Boundary terms in a cluster bound for the t–J model on the distorted diamond chain at n = 1/3

Spin-½ electrons move on an infinite one-dimensional lattice with sites A, B and C in each cell, and the operators c are projected so that no site is doubly occupied. Each cell's bonds, with the far end's cell offset in brackets, are of two types:
  α (strong sides): A–B, C–A(1), with t = 1, J = 0.2
  β (weak sides): A–C, B–A(1), with t = 0.5, J = 0.05
Coordination numbers are 4 for A, and 2 for B and C.

  H = Σ_bonds [−t T_ij + J(S_i·S_j − (1/4) n_i n_j)],

with T_ij = Σ_σ (c†_iσ c_jσ + h.c.), n_i = n_i↑ + n_i↓ and S_i the spin at i. There are n = 1/3 electrons per site, or 1 per cell, and e is the ground-state energy per site.

Take the cluster A0 B0 C0 A1 B1, with sites numbered 1 to 5 in that order. Sites are named by position, so B1 is site B of cell 1. Which equalities between the means of equivalent operators raise its lower bound on e most, starting from equal weights?

Bounds are rounded outwards (lower ones down, upper ones up). Gaps and percentages come from the printed numbers.

Averaging a ground state over the lattice's symmetries keeps its energy and gives equivalent terms equal means. The equivalent sites are B ~ C. So if a cluster operator h has the same total coefficient, for each type of term, as one cell of H − μ Σ n_i, then 3e − μ = ⟨h⟩, which is at least the lowest level λ of h over all sectors of particle number and Sᶻ. Each bound has its own best μ, and a cluster's means refer to a mixture of the lowest states of h with the right density. The cluster has the bonds α 12 34 45, β 13 24. Equal weights give
  h = −(2/3)(T_12 + T_34 + T_45) − 0.5(T_13 + T_24) + (2/15)(S_1·S_2 + S_3·S_4 + S_4·S_5) − (1/30)(n_1 n_2 + n_3 n_4 + n_4 n_5) + 0.05(S_1·S_3 + S_2·S_4) − 0.0125(n_1 n_3 + n_2 n_4) − μ[0.5(n_1 + n_4) + (2/3)(n_2 + n_3 + n_5)],
and e ≥ −0.59198 at μ ≈ −1.20. The largest sector has 30 states. Some of the means that should agree are (uncertified)
  T_12 0.652, T_34 0.603, T_45 0.568;
  S_1·S_2 −0.030, S_3·S_4 −0.053, S_4·S_5 −0.011;
  n_1 n_2 0.040, n_3 n_4 0.070, n_4 n_5 0.015;
  T_13 0.552, T_24 0.519;
  S_1·S_3 −0.049, S_2·S_4 −0.080;
  n_1 n_3 0.065, n_2 n_4 0.107;
  n_1 0.429, n_4 0.491;
  n_2 0.321, n_3 0.302, n_5 0.187.

Upper bounds come from trial states. Uncorrelated sites, filled at random, have energy −1/216. A Fermi sea with one fixed spin direction on each site (a net spin of 0.17 per site) gives e ≤ −0.50135. Matrix-product states of bond dimension 16, 40 and 100 give e ≤ −0.53578, −0.53625 and −0.53631. A gap is the distance from a lower bound to −0.53631, relative to the energy −1/216 + 0.53631 ≈ 0.53168 gained over the uncorrelated sites.

If operators F and G are equivalent in the lattice, a multiple of F − G may be added to h, and the best one forces ⟨F⟩ = ⟨G⟩. For the five types of operator whose means disagree most, among simple ones on up to three orbitals, imposing just the most violated relation gives
  n_2 − n_5, with mean 0.134: e ≥ −0.58759;
  T_12 − T_45, with mean 0.084: e ≥ −0.59094;
  n_4 T_23 − n_1 T_23, with mean 0.071: e ≥ −0.58921;
  n_4 T_12 − n_1 T_34, with mean 0.066: e ≥ −0.59035;
  n_4 − n_1, with mean 0.062: e ≥ −0.59104.
Each step below makes such trials and keeps the best, reoptimizing all coefficients. An arrow is a translation, and ~ another symmetry.
step | F | G | their sites | ⟨F⟩, ⟨G⟩ before | both after | lower bound | its rise as a share of the starting gap
1 | n_2 | n_5 | B0 → B1 | 0.321, 0.187 | 0.260 | −0.58759 | 7.9%
2 | n_4 T_23 | n_1 T_23 | A1 B0 C0 ~ A0 B0 C0 | 0.157, 0.082 | 0.119 | −0.58388 | 6.7%
3 | n_3 T_45 | n_5 T_34 | C0 A1 B1 ~ B1 C0 A1 | 0.101, 0.069 | 0.086 | −0.58229 | 2.9%
4 | T_13 | T_24 | A0 C0 ~ B0 A1 | 0.514, 0.498 | 0.506 | −0.58219 | 0.2%
5 | T_45 | T_12 | A1 B1 → A0 B0 | 0.614, 0.606 | 0.611 | −0.58213 | 0.1%
6 | T_45 | T_34 | A1 B1 ~ C0 A1 | 0.611, 0.604 | 0.608 | −0.58212 | 0.02%
7 | n_4 | n_1 | A1 → A0 | 0.457, 0.454 | 0.456 | −0.58203 | 0.2%

At step 3 the largest mismatch, 0.053 between T_13 and T_24, would have gained 0.00088, against 0.00159 for the one kept. Steps 2 and 3 bring in operators that h did not contain. Rounded to three decimals, the final certificate, at μ = −1.151, adds to h
  0.172(n_2 − n_5) − 0.004(n_4 T_23 − n_1 T_23) + 0.304(n_3 T_45 − n_5 T_34) + 0.124(T_13 − T_24) − 0.081(T_45 − T_12) + 0.077(T_45 − T_34) + 0.151(n_4 − n_1).
With 0, 1, 2, … electrons the lowest levels are about 0.00, −0.595, −0.595, −0.06, 1.19, 3.09. The proved minimum gives e ≥ [−0.59507 − 1.151]/3 ≥ −0.58203.

Optimizing the weights of H's terms imposes 12 relations and gives −0.58200. Whole families, with S_ij = ½ c†_i σ c_j + h.c. (σ being the Pauli matrices), add next to nothing to that. The trials were of n_k T_ij, S_k·S_ij, n_k n_i n_j and n_k S_i·S_j, alone and in combination.

The gap 0.04569 of the best bound splits among the terms of H by the difference of their uncertified means:
term | coefficient per site | mean in the bound | in the best trial state | part of the gap
T_ij on α bonds | −2/3 | 0.6078 | 0.6205 | −0.0085
S_i·S_j on α bonds | 2/15 | −0.0309 | −0.0199 | 0.0015
T_ij on β bonds | −1/3 | 0.5065 | 0.3494 | 0.0524
Three smaller terms, not listed, make up 0.0003.

Result: −0.58200 ≤ e ≤ −0.53631, a gap of 8.6%. The lower bound comes from optimizing the weights of H's terms, by a separate certificate that is not shown. The best mean-field energy found, −0.50135, is too high by 0.03496 to 0.08065.